Cutting a 12-site piece of the triangular lattice into fragments: lower bounds in the Hubbard model

The sites, with one orbital each, lie on a triangular grid:

 1   2   3   4   5
   6   7   8   9
                10  11
                  12

The 19 nearest-neighbour bonds are 1–2–3–4–5, 6–7–…–12, 1–6, 2–6, 2–7, 3–7, 3–8, 4–8, 4–9, 5–9 and 10–12. The Hamiltonian is H = −t Σ hᵢⱼ + Σ εᵢnᵢ + U Σ nᵢ↑nᵢ↓, where hᵢⱼ = Σσ (c†ᵢσ cⱼσ + h.c.) hops along a bond. Here t = 1 and U = 8, so energies are in units of t. The site energy εᵢ is 3 on site 6, and 0 elsewhere.

We bound E₀, the lowest energy of this finite lattice model with 12 electrons, using interacting pieces of at most five sites.

Bounds are rounded outwards (lower ones down, upper ones up), unless marked “about”. Gaps and percentages come from the printed numbers.

From above, the best determinant found, with Sᶻ = 1, gives −0.519 and a Lanczos vector of spin 0 over 853,776 determinants gives E₀ ≤ −1.692, with a hopping energy of −8.79. For a lower bound, put xᵢ = nᵢ − 1 and qᵢ = xᵢ²/2. Since Σxᵢ = 0, the on-site terms equal 8Σqᵢ + 3x₆ + 3, and any multiple μΣxᵢ can be subtracted. If H is cut into pieces, E₀ is at least the sum of their lowest eigenvalues, each taken over all electron numbers N and spins S (Anderson's bound).

Start with the triangles with linking pieces. A linking piece is a bond that those rings miss, with its neighbours if that makes at most six. Each term is shared equally among those of the nine pieces that contain it. Here μ = 0.6, which leaves a constant of 3. Like pieces share a row.

piece | how many | N, S | energy ≥
−(h₁₂ + h₁₆) − 0.5h₂₆ + 8q₁ + (8/3)q₂ + 4q₆ − 0.6x₁ − 0.2x₂ + 1.2x₆ | 1 | 3, 1/2 | −1.012
−h₂₃ − 0.5(h₂₇ + h₃₇) + (8/3)(q₂ + q₃ + q₇) − 0.2(x₂ + x₃ + x₇) | 4 | 3, 1/2 | −1.237
−0.5(h₂₆ + h₂₇) − h₆₇ + (8/3)(q₂ + q₇) + 4q₆ − 0.2(x₂ + x₇) + 1.2x₆ | 1 | 3, 1/2 | −1.217
−(h₄₅ + h₅₉) − 0.5h₄₉ + (8/3)(q₄ + q₉) + 8q₅ − 0.2(x₄ + x₉) − 0.6x₅ | 1 | 3, 1/2 | −1.031
−h₉,₁₀ + (8/3)q₉ + 4q₁₀ − 0.2x₉ − 0.3x₁₀ | 1 | 2, 0 | −0.938
−(h₁₀,₁₁ + h₁₀,₁₂ + h₁₁,₁₂) + 4q₁₀ + 8(q₁₁ + q₁₂) − 0.3x₁₀ − 0.6(x₁₁ + x₁₂) | 1 | 3, 1/2 | −0.929

So E₀ ≥ 3 − 1.012 − 4×1.237 − 1.217 − 1.031 − 0.938 − 0.929 = −7.075. The pieces' ground states disagree: ⟨h₂₆⟩ is 0.05 in {1, 2, 6} but 0.39 in {2, 6, 7} (the symmetry-averaged trial state has 0.42), and ⟨q₃⟩ is 0.027 in {3, 7, 8} but 0.120 in {3, 4, 8} (the trial state has 0.047). Moving a little of a term to the piece where it contributes the higher energy raises the sum.

The next table tunes the shares, then adds a free-electron piece that spans the whole graph (its minimum is −Σ|one-electron levels|), and then lets overlapping pieces trade terms Sᵢ·Sⱼ, xᵢxⱼ and longer hops that cancel in the sum. Each entry has its own tuned μ. A piece that lies inside a larger one is dropped.

pieces | how many | sites in each | equal | tuned | free piece | trades | gap/hopping energy | seconds
bonds | 19 | 2 | −18.40 | −17.96 | −10.72 | −10.72 | 103% | 2.3
stars (a site and its neighbours) | 7 | 4–5 | −3.33 | −2.45 | −2.45 | −2.31 | 7.0% | 4.0
connected triples | 30 | 3 | −8.79 | −4.95 | −4.95 | −4.81 | 35% | 6.7
triangles with linking pieces | 9 | 2–3 | −7.08 | −5.74 | −5.67 | −5.61 | 45% | 0.9
connected sets of four | 49 | 4 | −8.94 | −3.40 | −3.40 | −3.08 | 16% | 100
fused triangles (joined in pairs where they share a bond) with linking pieces | 8 | 2–4 | −4.98 | −4.73 | −4.73 | −4.59 | 33% | 2.5

For the stars, the three steps remove 54%, 0% and 9% of the equal shares' gap. Without the free piece, the tuned bonds do worse than simply dropping U, which gives about −15.66.

Here is a whole certificate on the stars, with the shares from the column “tuned” rounded. Here μ = 0.6, which leaves a constant of 3. A piece's slack is its mean in the trial state less its bound.

piece | copies | N, S | energy ≥ | slack
−(h₁₂ + h₁₆) − 0.38h₂₃ − 0.91h₂₆ − 0.53h₂₇ − 0.19h₃₇ − 0.66h₆₇ + 8q₁ + 5.96q₂ + 0.43q₃ + 7.49q₆ + 1.33q₇ − 0.6x₁ − 0.27x₂ + 0.08x₃ + 2.16x₆ + 0.15x₇ | 1 | 4, 0 | −1.335 | 0.105
−0.49h₂₃ − 0.2h₂₇ − 0.46h₃₄ − 0.42h₃₇ − 0.44h₃₈ − 0.19h₄₈ − 0.21h₇₈ + 1.25q₂ + 5.9q₃ + 0.92q₄ + 0.99q₇ + 1.3q₈ − 0.34x₂ − 0.46x₃ − 0.18x₄ − 0.2x₇ − 0.1x₈ | 1 | 5, 1/2 | −0.680 | 0.145
−0.13h₂₃ − 0.09h₂₆ − 0.27h₂₇ − 0.28h₃₇ − 0.16h₃₈ − 0.34h₆₇ − 0.41h₇₈ + 0.79q₂ + 0.56q₃ + 0.51q₆ + 4.6q₇ + 0.97q₈ + 0.01(x₂ + x₃) + 0.24x₆ − 0.3x₇ + 0.03x₈ | 1 | 5, 1/2 | −0.510 | 0.111
−0.46(h₃₄ + h₄₉) − 0.14h₃₈ − 0.79h₄₅ − 0.42h₄₈ − 0.36h₅₉ − 0.17h₈₉ + 0.7q₃ + 6.15q₄ + 5.19q₅ + 0.91q₈ + 0.65q₉ − 0.14x₃ − 0.21x₄ − 0.33x₅ − 0.18x₈ − 0.2x₉ | 1 | 5, 1/2 | −0.790 | 0.132
−0.08h₃₄ − 0.11h₃₇ − 0.26h₃₈ − 0.27h₄₈ − 0.06h₄₉ − 0.38h₇₈ − 0.28h₈₉ + 0.41q₃ + 0.48q₄ + 1.08q₇ + 4.16q₈ + 0.38q₉ − 0.09(x₃ + x₈) − 0.07(x₄ + x₉) − 0.25x₇ | 1 | 5, 1/2 | −0.411 | 0.115
−0.21h₄₅ − 0.12h₄₈ − 0.48h₄₉ − 0.64h₅₉ − 0.55h₈₉ − 0.67h₉,₁₀ + 0.45q₄ + 2.81q₅ + 0.66q₈ + 7.06q₉ + 2.39q₁₀ − 0.14x₄ − 0.27x₅ − 0.26x₈ − 0.34x₉ − 0.22x₁₀ | 1 | 6, 0 | −0.817 | 0.130
−0.33h₉,₁₀ − (h₁₀,₁₁ + h₁₀,₁₂ + h₁₁,₁₂) − 0.09q₉ + 5.61q₁₀ + 8(q₁₁ + q₁₂) + 0.01x₉ − 0.38x₁₀ − 0.6(x₁₁ + x₁₂) | 1 | 5, 1/2 | −0.919 | 0.030

So E₀ ≥ 3 − 1.335 − 0.680 − 0.510 − 0.790 − 0.411 − 0.817 − 0.919 = −2.462. The slacks add up to 0.768, which is this certificate's gap up to rounding, and 19% of that lies in the piece on {2, 3, 4, 7, 8}. The best entry in the table of all the cuts gives −2.31 ≤ E₀ ≤ −1.692.